Is the CCSD density matrix that of any state? HNF⁻ with N–F at 2.6 Å, (8e, 6o)

The model geometry is Cs, with these bond lengths in Å: N–F 1.53; N–H 1.05. Angle: H–N–F 95°. From there N–F is set to 2.6 Å, the pieces moving rigidly. H is the Coulomb Hamiltonian of 8 electrons in the 6 natural orbitals of a ¹A′ CASSCF/cc-pVDZ solution, with 5 inner orbitals (4 a′, 1 a″) kept full. This finite model is defined by its integrals in double precision, and its lower bounds say nothing about the continuum.

Orbitals (Cs labels; main atomic weights):
1 (a″): N 2pπ
2 (a′): N 2s
3 (a′): σ(N–H); N 2p 60%, H 1s 38%
4 (a′): σ(N–F); F 2p 83%, N 2p 15%
5 (a′): σ*(N–F); N 2p 72%, F 2p 15%, non-valence 12%
6 (a′): σ*(N–H); H 1s 55%, N 2p 33%

The determinant Φ with occupations |222200⟩ lies at −154.2293 hartree. E is H's lowest singlet eigenvalue, in millihartree (mEh) from there, and −E will be called the correlation energy. Which positivity conditions do the CCSD moments break, and does that take the CCSD energy below E?

Energy bounds are rounded outwards (lower ones down, upper ones up), and the Hartree–Fock, MP2, CCSD and CCSD(T) energies towards E. The bounds' gaps, and the percentages that follow, come from the printed numbers.

⟨H⟩ is linear in the one- and two-electron density matrices (the moments), so its minimum under conditions that every state obeys is a lower bound, here certified in interval arithmetic. The minimizing moments are called the optimum. With annihilators a, occupations n = a†a and their total N, ⟨B†B⟩ ≥ 0 for any linear combination B of monomials aa (D), a†a† (Q) or a†a (G). For aaa (T1) or a†aa (T2), the three-electron terms cancel in ⟨B†B + BB†⟩ ≥ 0. The moments are spin-invariant, and obey the sum rules ⟨X(N − 8)⟩ = ⟨XS_z⟩ = 0 for X = 1 or a†a.

Full CI (65 ¹A′ functions) gives a state Ψ with the leading weights |222200⟩ 0.944, |222020⟩ 0.038, |220202⟩ 0.012, |202220⟩ 0.0022, |221111⟩ 0.0017, |022220⟩ 0.00069. Ψ proves E ≤ −67.690 and is numerically exact, so a lower bound's gap to that is its own slack. MP2, CCSD (iterated from the CISD amplitudes) and CCSD(T) are floating-point values for the same H, on the restricted Hartree–Fock solution that Φ relaxes to. Its HOMO–LUMO gap is 0.56 hartree. In mEh from Φ, it lies at −7.761, MP2 at −50.315, CCSD at −66.530 and CCSD(T) at −67.694.

The CCSD moments are symmetrized matrix elements between its left (Λ) and right states. They obey the sum rules and give its energy, but since the two states differ, squares need not be positive. Like the optima, they are uncertified. In this selection, n with no arrow counts both spins.
rounded mean of | Ψ | CCSD | DQG+T1+T2 | DQG
n₁ | 1.998 | 1.998 | 1.998 | 1.997
n₂ | 1.995 | 1.995 | 1.995 | 1.994
n₃ | 1.973 | 1.974 | 1.973 | 1.971
n₄ | 1.920 | 1.925 | 1.920 | 1.917
n₅ | 0.086 | 0.081 | 0.087 | 0.091
n₆ | 0.028 | 0.027 | 0.028 | 0.030
a†₅↑a†₅↓a₄↓a₄↑ | −0.192 | −0.187 | −0.192 | −0.195
a†₆↑a†₆↓a₃↓a₃↑ | −0.109 | −0.110 | −0.110 | −0.111
a†₅↑a†₅↓a₂↓a₂↑ | −0.046 | −0.046 | −0.046 | −0.050

An eigenvalue is the least value of a condition's mean square over B with coefficients of norm 1. For the CCSD moments:
condition | eigenvalue | its operator B
D | −0.00004 | 0.71 a₆↓a₆↑ − 0.48 a₆↓a₅↑ + 0.48 a₆↑a₅↓ − 0.16 a₅↓a₅↑ + …
Q | −0.00006 | 0.83 a†₃↑a†₃↓ − 0.51 a†₄↑a†₄↓ + …
G | −0.00016 | 0.55 a†₃↑a₆↑ + 0.55 a†₃↓a₆↓ + 0.44 a†₄↑a₅↑ + 0.44 a†₄↓a₅↓ + …
T1 | −0.00004 | 0.68 a₆↓a₅↑a₂↑ − 0.66 a₆↑a₅↓a₂↑ − 0.20 a₆↓a₅↑a₃↑ + 0.17 a₆↑a₅↑a₃↓ + 0.14 a₆↑a₅↑a₄↓ + …
T2 | −0.00012 | 0.47 a†₃↑a₆↑a₁↑ + 0.47 a†₃↓a₆↓a₁↑ + 0.41 a†₄↑a₅↑a₁↑ + 0.41 a†₄↓a₅↓a₁↑ + 0.28 a†₁↓a₅↓a₄↑ + …

CCSD violates D, for example on orbitals 3 [σ(N–H)], 4 [σ(N–F)], 5 [σ*(N–F)] and 6 [σ*(N–H)]. Take B₁ = a₄↑a₃↑ and B₂ = a₆↑a₅↑.
rounded mean of | Ψ | CCSD
B₁†B₁ = n₃↑n₄↑ | 0.947426 | 0.949741
B₂†B₂ = n₅↑n₆↑ | 0.001073 | 0.000181
B₁†B₂ = a†₃↑a†₄↑a₆↑a₅↑ | −0.016165 | −0.013584
In the last column the cross term's size exceeds the Cauchy–Schwarz limit √(0.949741×0.000181) = 0.013111. For B = B₁ + 60B₂, ⟨B†B⟩ = 0.949741 + 3600×0.000181 − 120×0.013584 = −0.028739, against 2.870426 in Ψ.

CCSD violates Q, for example on orbitals 3 [σ(N–H)], 4 [σ(N–F)], 5 [σ*(N–F)] and 6 [σ*(N–H)]. Take B₁ = a†₅↑a†₆↑ and B₂ = a†₃↑a†₄↑.
rounded mean of | Ψ | CCSD
B₁†B₁ = (1−n₅↑)(1−n₆↑) = 1 − n₅↑ − n₆↑ + n₅↑n₆↑ | 0.943949 | 0.946221
B₂†B₂ = (1−n₃↑)(1−n₄↑) = 1 − n₃↑ − n₄↑ + n₃↑n₄↑ | 0.000980 | 0.000176
B₁†B₂ = a₆↑a₅↑a†₃↑a†₄↑ = a†₃↑a†₄↑a₆↑a₅↑ | −0.016165 | −0.013584
In the last column the cross term's size exceeds the Cauchy–Schwarz limit √(0.946221×0.000176) = 0.012905. For B = B₁ + 59B₂, ⟨B†B⟩ = 0.946221 + 3481×0.000176 − 118×0.013584 = −0.044035, against 2.447859 in Ψ.

CCSD violates G, for example on orbitals 2 [N 2s], 3 [σ(N–H)], 4 [σ(N–F)], 5 [σ*(N–F)] and 6 [σ*(N–H)]. Take B₁ = a†₅↑a₃↓, B₂ = a†₂↑a₅↓ and B₃ = a†₄↑a₆↓.
rounded mean of | Ψ | CCSD
B₁†B₁ = n₃↓(1−n₅↑) = n₃↓ − n₃↓n₅↑ | 0.944754 | 0.947010
B₂†B₂ = (1−n₂↑)n₅↓ = n₅↓ − n₂↑n₅↓ | 0.002321 | 0.002289
B₃†B₃ = (1−n₄↑)n₆↓ = n₆↓ − n₄↑n₆↓ | 0.001296 | 0.000437
B₁†B₂ = a†₃↓a₅↑a†₂↑a₅↓ = −a†₂↑a†₃↓a₅↓a₅↑ | −0.004422 | −0.004476
B₁†B₃ = a†₃↓a₅↑a†₄↑a₆↓ = a†₃↓a†₄↑a₆↓a₅↑ | −0.022940 | −0.020386
B₂†B₃ = a†₅↓a₂↑a†₄↑a₆↓ = −a†₄↑a†₅↓a₆↓a₂↑ | −0.000066 | −0.000099
For B = B₁ + 4B₂ + 41B₃, the last column gives ⟨B†B⟩ = 0.947010 + 16×0.002289 + 1681×0.000437 − 8×0.004476 − 82×0.020386 − 328×0.000099 = −0.021701, against 1.222362 in Ψ.

CCSD violates T1, for example on orbitals 2 [N 2s], 3 [σ(N–H)], 4 [σ(N–F)], 5 [σ*(N–F)] and 6 [σ*(N–H)]. Take B₁ = a₄↑a₃↑a₂↑ and B₂ = a₆↑a₅↑a₂↑ (braces are anticommutators).
rounded mean of | Ψ | CCSD
{B₁†, B₁} = n₂↑n₃↑n₄↑ + (1−n₂↑)(1−n₃↑)(1−n₄↑) = 1 − n₂↑ − n₃↑ − n₄↑ + n₂↑n₃↑ + n₂↑n₄↑ + n₃↑n₄↑ | 0.944852 | 0.947134
{B₂†, B₂} = n₂↑n₅↑n₆↑ + (1−n₂↑)(1−n₅↑)(1−n₆↑) | 0.001004 | 0.000175
{B₁†, B₂} = [n₂↑ + (1−n₂↑)]a†₃↑a†₄↑a₆↑a₅↑ = a†₃↑a†₄↑a₆↑a₅↑ | −0.016165 | −0.013584
In the last column the cross term's size exceeds the Cauchy–Schwarz limit √(0.947134×0.000175) = 0.012874. For B = B₁ + 59B₂, ⟨B†B + BB†⟩ = 0.947134 + 3481×0.000175 − 118×0.013584 = −0.046603, against 2.532306 in Ψ.

CCSD violates T2, for example on orbitals 1 [N 2pπ], 3 [σ(N–H)], 4 [σ(N–F)], 5 [σ*(N–F)] and 6 [σ*(N–H)]. Take B₁ = a†₁↓a₆↑a₅↑, B₂ = a†₄↓a₃↑a₁↑, B₃ = a†₃↓a₄↑a₁↑ and B₄ = a†₁↓a₄↑a₃↑, with {B₁†, B₂} = {B₁†, B₃} = 0.
rounded mean of | Ψ | CCSD
{B₁†, B₁} = (1−n₁↓)n₅↑n₆↑ + n₁↓(1−n₅↑)(1−n₆↑) = n₁↓ − n₁↓n₅↑ − n₁↓n₆↑ + n₅↑n₆↑ | 0.943975 | 0.946221
{B₂†, B₂} = n₁↑n₃↑(1−n₄↓) + (1−n₁↑)(1−n₃↑)n₄↓ | 0.038786 | 0.036808
{B₃†, B₃} = n₁↑(1−n₃↓)n₄↑ + (1−n₁↑)n₃↓(1−n₄↑) | 0.012175 | 0.012697
{B₄†, B₄} = (1−n₁↓)n₃↑n₄↑ + n₁↓(1−n₃↑)(1−n₄↑) | 0.001884 | 0.001089
{B₁†, B₄} = [(1−n₁↓) + n₁↓]a†₅↑a†₆↑a₄↑a₃↑ = a†₅↑a†₆↑a₄↑a₃↑ | −0.016165 | −0.013584
{B₂†, B₃} = −[n₁↑ + (1−n₁↑)]a†₃↑a†₃↓a₄↓a₄↑ = −a†₃↑a†₃↓a₄↓a₄↑ | −0.002199 | −0.002139
{B₂†, B₄} = [n₃↑ + (1−n₃↑)]a†₁↑a†₁↓a₄↓a₄↑ = a†₁↑a†₁↓a₄↓a₄↑ | 0.005168 | 0.005071
{B₃†, B₄} = −[n₄↑ + (1−n₄↑)]a†₁↑a†₁↓a₃↓a₃↑ = −a†₁↑a†₁↓a₃↓a₃↑ | −0.001911 | −0.001902
For B = B₁ − 8B₂ + 8B₃ + 62B₄, the last column gives ⟨B†B + BB†⟩ = 0.946221 + 64×0.036808 + 64×0.012697 + 3844×0.001089 − 124×0.013584 + 128×0.002139 − 992×0.005071 − 992×0.001902 = −0.027183, against 2.702219 in Ψ.

The lower bounds L are:
conditions | L | gap over −E | seconds
DQ | −115.866 | 71% | 0.03
DQG | −70.125 | 3.6% | 0.06
DQG+T1 | −69.055 | 2.0% | 0.1
DQG+T1+T2 | −67.720 | 0.044% | 0.5
Each comes with an identity ⟨H⟩ − L = a sum of squares, which holds for any moments that obey the sum rules. Split by condition, the certificates found give, in mEh:
certificate | moments | D | Q | G | T1 | T2 | rounding | ⟨H⟩ − L
DQ | Ψ | 8.107 | 40.068 | – | – | – | 0.001 | 48.176
DQ | CCSD | 7.566 | 41.771 | – | – | – | −0.001 | 49.336
DQG | Ψ | 0.047 | 0.583 | 1.804 | – | – | 0.001 | 2.435
DQG | CCSD | 0.048 | 0.913 | 2.634 | – | – | 0.000 | 3.595
DQG+T1 | Ψ | 0.037 | 0.300 | 0.633 | 0.394 | – | 0.001 | 1.365
DQG+T1 | CCSD | 0.037 | 0.582 | 1.387 | 0.520 | – | −0.001 | 2.525
DQG+T1+T2 | Ψ | 0.000 | 0.001 | 0.005 | 0.000 | 0.023 | 0.001 | 0.030
DQG+T1+T2 | CCSD | 0.000 | 0.100 | 0.026 | 0.000 | 1.064 | 0.000 | 1.190

CCSD is at least 1.160 mEh above E (about 1.7% of −E), although no state has its moments. CCSD(T) lies within the last pair of printed bounds, which do not say on which side of E it is. MP2 is at least 17.375 mEh above E (about 26% of −E).